Two-mode Rabi model with a cross-Kerr term: lowest level of a sector

A doublet (σz = ±1, σ₊ = σ₋† = |↑⟩⟨↓|) couples to untruncated oscillators a and b. In units of a's quantum,
H = a†a + 1.5b†b + 0.25σz + 0.25a†a b†b + 0.6(ab + a†b†)(σ₊ + σ₋).
Enclose the lowest energy E among the states that H connects to |0,0,↑⟩ (no quanta in a, none in b).

Bounds, which may include a small safety margin, are rounded outwards (lower ones down, upper ones up). Gaps, misses and percentage errors come from the printed numbers.

abσ₋ annihilates |0,0,↑⟩, and a†b†σ₋ and a†b†σ₊ alternately generate |0,0,↑⟩, |1,1,↓⟩, |2,2,↑⟩, |3,3,↓⟩, |4,4,↑⟩, …. In this chain d(n) = ⟨n|H|n⟩ and β(n) = ⟨n−1|H|n⟩², counting sites from 0.
|2j,2j,↑⟩: d(2j) = 2j + 1.5(2j) + 0.25 + 0.25(2j)² = j² + 5j + 0.25, β(2j) = 0.36(2j)².
|2j+1,2j+1,↓⟩: d(2j+1) = (2j+1) + 1.5(2j+1) − 0.25 + 0.25(2j+1)² = j² + 6j + 2.5, β(2j+1) = 0.36(2j+1)².
Thus d = 0.25, 2.5, 6.25, 9.5, 14.25, 18.5, 24.25, 29.5, … and β = 0, 0.36, 1.44, 3.24, 5.76, 9, 12.96, 17.64, ….

For any weight q > 0, a link can lower the energy by at most qψ(n)² + (β/q)ψ(n−1)², by a completed square. So H ≥ diag R, with R(n) = d(n) − q(n) − β(n+1)/q(n+1) and q(0) = 0. The weights q(2j) = 2(2j) and q(2j+1) = 2(2j+1) give
R(2j) = j² + 5j + 0.25 − 2(2j) − 0.18(2j+1) = j² + 0.64j + 0.07,
R(2j+1) = j² + 6j + 2.5 − 2(2j+1) − 0.18(2j+2) = j² + 1.64j + 0.14.
So R = 0.07, 0.14, 1.71, 2.78, 5.35, … and E ≥ R(0) = 0.07.

Now keep sites 0 to 3 exact. For the tail, q(2j) = 2.5(2j) and q(2j+1) = 2.5(2j+1) give
R(2j) = j² + 5j + 0.25 − 2.5(2j) − 0.144(2j+1) = j² − 0.288j + 0.106,
R(2j+1) = j² + 6j + 2.5 − 2.5(2j+1) − 0.144(2j+2) = j² + 0.712j − 0.288.
Beyond site 3, R(n) ≥ R(4) = 3.53 ≥ x = 0.0838, so there the pivots of H − x, eliminated inwards by p(n) = d(n) − x − β(n+1)/p(n+1), are at least q(n). From q(4) = 10, rounding down:
p(3): 9.4162 − 5.76/10 → 8.8402
p(2): 6.1662 − 3.24/8.8402 → 5.7996
p(1): 2.4162 − 1.44/5.7996 → 2.1679
p(0): 0.1662 − 0.36/2.1679 → 0.0001
All are positive, so E ≥ 0.0838. The state ψ = (100, −28, 6, −1) has Σψ² = 10821 and Σdψ² = 2500 + 1960 + 225 + 9.5 = 4694.5, and the links subtract 2(2800√0.36 + 168√1.44 + 6√3.24) ≥ 3784.8, so ⟨H⟩ ≤ (4694.5 − 3784.8)/10821 ≤ 0.0841.

The coupling lowers the level by S = d(0) − E ≈ 0.166. Each row is a separate certificate, whose pivots keep more digits than the worked ones.
last site kept | lower (pivots) | upper (chain cut there) | gap/S | time
1 | 0.081 | 0.101 | 0.12 | 4 ms
2 | 0.0837 | 0.0850 | 0.0078 | 4 ms
3 | 0.083931 | 0.083999 | 4.1e-4 | 3 ms
4 | 0.0839492 | 0.0839520 | 1.7e-5 | 4 ms
5 | 0.083950085 | 0.083950176 | 5.5e-7 | 4 ms

The bound 0.07 misses by 8.4% of S, of which 74% is ⟨R⟩ − R(0) and 26% the dropped squares. Uncertified, ⟨a†a⟩ ≈ 0.0774, ⟨b†b⟩ ≈ 0.0774 and ⟨σz⟩ ≈ 0.858.

Second-order perturbation theory about site 0 gives 0.25 − 0.36/2.25 ≈ 0.09000, which is too high by 3.6% of S. Fourth order adds (0.36/2.25²)(0.36/2.25 − 1.44/6) ≈ −0.00569, and the sum, 0.08431, is too high by 0.22% of S. Without the even links (rotating-wave approximation) the lowest level is in the pair |0,0,↑⟩, |1,1,↓⟩, at 1.375 − √(1.125² + 0.36) ≈ 0.1000, which is too high by 9.7% of S.

With the couplings scaled by λ, new round weights, and the miss and S taken from each row's upper bound:
λ | bound from the least R | E | its miss/S
0.25 | 0.23875 | [0.23997, 0.23998] | 12%
0.5 | 0.20500 | [0.20963, 0.20964] | 11%
1.5 | −0.1550 | [−0.1433, −0.1432] | 3.0%
2 | −0.650 | [−0.510, −0.509] | 19%
3 | −2.980 | [−2.087, −2.086] | 38%